A two-dimensional donor with Rashba and Dresselhaus couplings, in an in-plane Zeeman field

In effective atomic units, H = ½p² − σ_yp_x − ½σ_x − 1/r, with Pauli matrices σ. The Rashba and Dresselhaus constants are 0.5 and −0.5, with x along [110]. Enclose E, the lowest level with even parity under x → −x combined with σ_x, in the 2D continuum.

Bounds, including intermediate ones, are rounded outwards (lower ones down, upper ones up), and each ε up to which W ≥ 0 is proved is rounded down. Gaps and percentages come from the printed numbers.

Without the attraction, H₀ has the lowest band ½p² − √(p_x² + 0.5²). At its minimum the spin makes an angle with the field whose cosine is 0.5, and the energy is E₀ = −1²/2 − 0.5²/2 = −0.625. Below, a label (m, spin) stands for its normalized projection on the mirror sector, so that m = 0 with ↑ has the spinor (|↑⟩ + |↓⟩)/√2.

Absorbing the coupling into a matrix gauge field costs at most 1/2, so the diamagnetic inequality gives E ≥ −2 − 0.5 − 0.5 = −3. Giving 0.33p² to the attraction puts its lowest level in this sector, n = 1/2, at −2/0.66. Then the band of H₀ − 0.33p² starts at −1²/0.68 − 0.34·0.5²/2 ≥ −1.514. Together, E ≥ −4.545. From above, the trial function e^(−λr) with n, m, spin = 1/2, 0, ↑ has ⟨H⟩ = 0.5λ² − 2λ − 0.5, and λ = 2 gives E ≤ −2.5.

To prove E ≥ ε, show that H − ε has no negative eigenvalue. For a share t of the kinetic energy, write H − ε = [t(p² + λ²)/2 − 1/r] + W. The bracket is diagonal in the Sturmians, which are Coulomb functions with the common exponent λ and ⟨1/r⟩ = 1. Its entries are tλn − 1, with n = radial nodes + |m| + ½, so only the first few are negative. If W ≥ 0, then W ≥ WP(PWP)⁻¹PW for any projector P (Aronszajn), and with P on a few Sturmians that leaves a finite matrix. For one function φ, with w = ⟨s, Wφ⟩ on each Sturmian s, the determinant changes sign, so that one negative eigenvalue is lifted, if ⟨φ, Wφ⟩ + Σw²/(tλn − 1) < 0. Sturmians left out of a table have w = 0.

Take t = 0.58, λ = 2.5 and ε = −3.11. Then the band of H₀ − 0.29p² starts at −1²/0.84 − 0.42·0.5²/2 ≥ −1.24298. That is at least ε + tλ²/2 = −1.2975, so W ≥ 0. For the single Sturmian φ with n, m, spin = 1/2, 0, ↑,
  Wφ = [0.525/r − 0.015 − σ_yp_x − ½σ_x]φ.
The table has each operator's element between s and φ at λ = 1. By scaling, w is their sum with the weights −0.015/2.5 = −0.006, −1 and −0.5/2.5 = −0.2, plus 0.525 for s = φ.
s (n, m, spin) | overlap | σ_yp_x | σ_x | w | tλn − 1 | w²/(tλn − 1)
1/2, 0, ↑ | 1/2 | 0 | 1/2 | 0.4220 | −0.275 | −0.6476
3/2, 0, ↑ | −1/2 | 0 | −1/2 | 0.1030 | 1.175 | 0.009029
3/2, 1, ↑ | 0 | √2/4 | 0 | −0.3536 | 1.175 | 0.1064
3/2, 1, ↓ | 0 | −√2/4 | 0 | 0.3536 | 1.175 | 0.1064
The last column and ⟨φ, Wφ⟩ = 0.4220 add up to −0.0038 < 0. That lifts the bracket's only negative entry, so E ≥ −3.11.

A mixture φ = Σ c·s does better, at t = 0.55, λ = 2.5 and ε = −2.91. Then the band of H₀ − 0.275p² starts at −1²/0.9 − 0.45·0.5²/2 ≥ −1.16737. That covers ε + tλ²/2 = −1.19125. With ⟨X⟩ for ⟨s, Xφ⟩ at λ = 2.5,
  w = ⟨s, Wφ⟩ = 1.125·n·c − 0.215⟨1⟩ − ⟨σ_yp_x⟩ − 0.5⟨σ_x⟩.
s (n, m, spin) | c | ⟨1⟩ | ⟨σ_yp_x⟩ | ⟨σ_x⟩ | w | tλn − 1 | w²/(tλn − 1)
1/2, 0, ↑ | 20 | 4.200 | 1.414 | 4.200 | 6.833 | −0.3125 | −149.4
3/2, 0, ↑ | −1 | −4.600 | 0 | −4.600 | 1.602 | 1.0625 | 2.415
3/2, 1, ↑ | 2 | 1.200 | 7.071 | −1.200 | −3.354 | 1.0625 | 10.59
3/2, 1, ↓ | −2 | −1.200 | −7.071 | 1.200 | 3.354 | 1.0625 | 10.59
5/2, 0, ↑ | 0 | 0.4000 | −1.414 | 0.4000 | 1.128 | 2.4375 | 0.52
5/2, 1, ↑ | 0 | −0.6928 | −0.6124 | 0.6928 | 0.4150 | 2.4375 | 0.071
5/2, 1, ↓ | 0 | 0.6928 | 0.6124 | −0.6928 | −0.4150 | 2.4375 | 0.071
5/2, 2, ↑ | 0 | 0 | −1.732 | 0 | 1.732 | 2.4375 | 1.231
5/2, 2, ↓ | 0 | 0 | −1.732 | 0 | 1.732 | 2.4375 | 1.231
Here Σ cw = 121.6 and the last column sums to −122.7. Their total is negative, so E ≥ −2.91.

Now P takes all Sturmians with n ≤ N. The upper bound is Rayleigh–Ritz's in the same shells, with its own λ, and both are checked in interval arithmetic.
N | functions | λ | t | lower | upper | gap/binding | seconds, given λ
1/2 | 1 | 2.4 | 0.61 | −3.09 | −2.50 | 0.26 | 0.009
3/2 | 4 | 2.4 | 0.57 | −2.899 | −2.858 | 0.018 | 0.009
5/2 | 9 | 2.4 | 0.57 | −2.88904 | −2.8860 | 0.0013 | 0.009
9/2 | 25 | 2.4 | 0.57 | −2.8881781 | −2.8881676 | 4.6e-6 | 0.01
13/2 | 49 | 2.4 | 0.57 | −2.888175301 | −2.888175268 | 1.5e-8 | 0.01
The binding energy obeys 2.263175268 ≤ E₀ − E ≤ 2.263175301, and relative gaps use its lower end. The earlier lower bounds fall short of the best upper one by 4.9% (diamagnetic inequality), 73% (shared kinetic energy), 9.8% (one-function projection) and 0.96% (mixture).

Perturbation theory from −2 adds −0.5 at first order, and −0.5 (|m| = 1) at second order. Its total, −3.000, is below the best lower bound by 4.9% of the binding energy.

At N = 5/2 and λ = 2.4, a small t leaves more Sturmians with tλn < 1, and a large t makes W ≥ 0 fail sooner:
t | 1/(tλ) | W ≥ 0 is proved up to ε = | lower
0.06 | 6.94 | −0.823 | none found
0.1 | 4.17 | −0.957 | none found
0.3 | 1.39 | −1.666 | −2.8951
0.57 | 0.731 | −2.859 | −2.88904
0.78 | 0.534 | −4.547 | −4.55

The best Ritz function's moments (uncertified), with the first trial's in brackets, are ⟨1/r⟩ ≈ 4.14 (4.00), ⟨r⟩ ≈ 0.475 (0.500), ⟨σ_yp_x⟩ ≈ 0.812 (0) and ⟨σ_x⟩ ≈ 0.825 (1.00). The weights of abs(m) = 0, 1 and 2 are 0.9061, 0.0872 and 0.0064, with the rest at higher abs(m).

Other levels, bounded the same way:
sector | level | lower | upper | level − E ≥ | ≤
odd mirror parity | 1 | −2.1909 | −2.1907 | 0.6972 | 0.6975

Varying the Zeeman field:
Zeeman field | E₀ | binding at least | at most
0 | −0.5 | 1.9999 | 2.0001
0.25 | −0.53125 | 2.1560 | 2.1561
0.5 | −0.625 | 2.2631 | 2.2632
1 | −1 | 2.3166 | 2.3167
2 | −2 | 2.2316 | 2.2317
So the binding energy isn't monotonic in it.